Certifying the spin gap of an octagonal bipyramid in the Hubbard model

The 10 sites have one orbital each, and the 24 bonds are 1–2–…–9, 1–8, 1–9, 1–10, 2–9, 2–10, 3–9, 3–10, 4–9, 4–10, 5–9, 5–10, 6–9, 6–10, 7–9, 7–10 and 8–10. The Hamiltonian is H = −t Σ hᵢⱼ + U Σ nᵢ↑nᵢ↓, where hᵢⱼ = Σσ (c†ᵢσ cⱼσ + h.c.) hops along a bond. Here t = −1 and U = 4, so energies are in units of |t|.

For 10 electrons in this finite lattice model, E(S) is the lowest energy with total spin S. Which spin lies lowest, and by how much?

Bounds are rounded outwards (lower ones down, upper ones up). Gaps and ratios come from the rounded numbers.

The one-electron levels are −3.123, −2, −1.414 (twice), 0 (three times), 1.414 (twice) and 5.123, so 10 free electrons leave an open shell, with two in the three orbitals at 0. That level is spanned by |1⟩ − |3⟩ + |5⟩ − |7⟩, |2⟩ − |4⟩ + |6⟩ − |8⟩ and |9⟩ − |10⟩. The odd ring on sites 4, 5 and 10 puts the graph outside Lieb's theorem. The table has the first four of the six possible spins.

S | multiplets | free electrons | E(S) ≤ (Lanczos vector)
0 | 19,404 | −15.90 | −8.441
1 | 29,700 | −15.90 | −8.362
2 | 12,375 | −14.49 | −7.621
3 | 1,925 | −11.66 | −6.373

The trial states suggest Δ = E(1) − E(0) ≈ 0.079, but a positive lower bound on Δ needs a lower bound on E(1) above −8.441. We minimize ⟨H⟩ over moments for which ⟨A†B⟩ is a positive semidefinite matrix, and verify the dual solution in interval arithmetic. The sector enters as ⟨A†Z⟩ = 0 for Z = Σnᵢ − 10 and the total Sᶻ − S and S⁺, which annihilate a multiplet's top state. Moments are averaged over the 32 permutations of the sites that preserve H. Rung 0 draws A and B from 1, cᵢσ, nᵢ, nᵢ↑nᵢ↓, cᵢ↑cᵢ↓ and the spins Sᵢ, and each later rung adds a family, all together with adjoints, spin-rotated images and i ↔ j.

rung | added | moments | seconds | E(0) ≥ | E(1) ≥ | Δ ≥ | Δ ≤
0 | – | 41 and 69 | 0.1 | −15.904 | −15.904 | −7.463 | 7.542
1 | nᵢ↓cᵢ↑ on the 10 sites | 54 and 95 | 0.1 | −10.567 | −10.193 | −1.752 | 2.205
2 | Sᶻᵢcⱼ↑ + S⁻ᵢcⱼ↓ on the 24 bonds | 138 and 272 | 0.7 | −9.588 | −9.338 | −0.897 | 1.226
3 | Sᶻᵢcₖ↑ + S⁻ᵢcₖ↓ on the 21 pairs i, k two bonds apart | 277 and 591 | 2.8 | −8.990 | −8.887 | −0.446 | 0.628
4 | c†ⱼ↓cᵢ↑cᵢ↓ on the 24 bonds | 435 and 939 | 4.9 | −8.979 | −8.872 | −0.431 | 0.617
5 | c†ᵢσ cⱼσ′ and cᵢσ cⱼσ′ on the 24 bonds | 489 and 1079 | 6.8 | −8.948 | −8.834 | −0.393 | 0.586
6 | nᵢcⱼ↑ on the 24 bonds | 694 and 1500 | 15 | −8.927 | −8.807 | −0.366 | 0.565

No rung proves Δ > 0: the last leaves 0.445 between the bounds on E(1), which is 5.6 times the expected gap. The differences of each rung's two lower bounds, 0.374, 0.250, 0.103, 0.107, 0.114 and 0.120 from rung 1 on, are only estimates. At rung 6, a rotation-invariant mixture with only ⟨S²⟩ ≥ 2 has 694 moments and gives E(1) ≥ −8.875, a loss of 0.068. Keeping Sᶻ = 1 but dropping the condition on S⁺ gives −8.807, with no loss at these digits.

Some uncertified moments at rung 6, beside the symmetry-averaged trial states', are:

moment | S = 0, optimum | S = 0, trial | S = 1, optimum | S = 1, trial
⟨Sᶻ₁⟩ | 0.000 | 0.000 | 0.072 | 0.058
⟨Sᶻ₉⟩ | 0.000 | 0.000 | 0.212 | 0.268
⟨h₁₂⟩ | −0.839 | −0.841 | −0.831 | −0.844
⟨h₁₉⟩ | −0.448 | −0.455 | −0.452 | −0.458
electrons per orbital at −2.000 | 1.845 | 1.852 | 1.845 | 1.858
electrons per orbital at −1.414 | 1.780 | 1.811 | 1.766 | 1.813
electrons per orbital at 0.000 | 0.767 | 0.733 | 0.774 | 0.731
electrons per orbital at 1.414 | 0.168 | 0.173 | 0.171 | 0.171

For other values of U the first rungs give these lower bounds on Δ.

U | E(0) ≤ | E(1) ≤ | difference | rung 1 | rung 2 | rung 3 | rung 4 | rung 5 | rung 6
−8 | −45.863 | −41.105 | 4.758 | 2.082 | 2.296 | 2.812 | 2.948 | 3.344 | 3.686
−2 | −21.950 | −21.245 | 0.705 | 0.038 | 0.108 | 0.368 | 0.389 | 0.496 | 0.579
1 | −13.676 | −13.669 | 0.007 | −0.302 | −0.177 | −0.051 | −0.049 | −0.044 | −0.039
2 | −11.695 | −11.672 | 0.023 | −0.779 | −0.423 | −0.155 | −0.151 | −0.136 | −0.125
8 | −4.726 | −4.572 | 0.154 | −2.623 | −1.165 | −0.631 | −0.606 | −0.564 | −0.522
16 | −2.641 | −2.556 | 0.085 | −1.933 | −0.434 | −0.125 | −0.117 | −0.107 | −0.093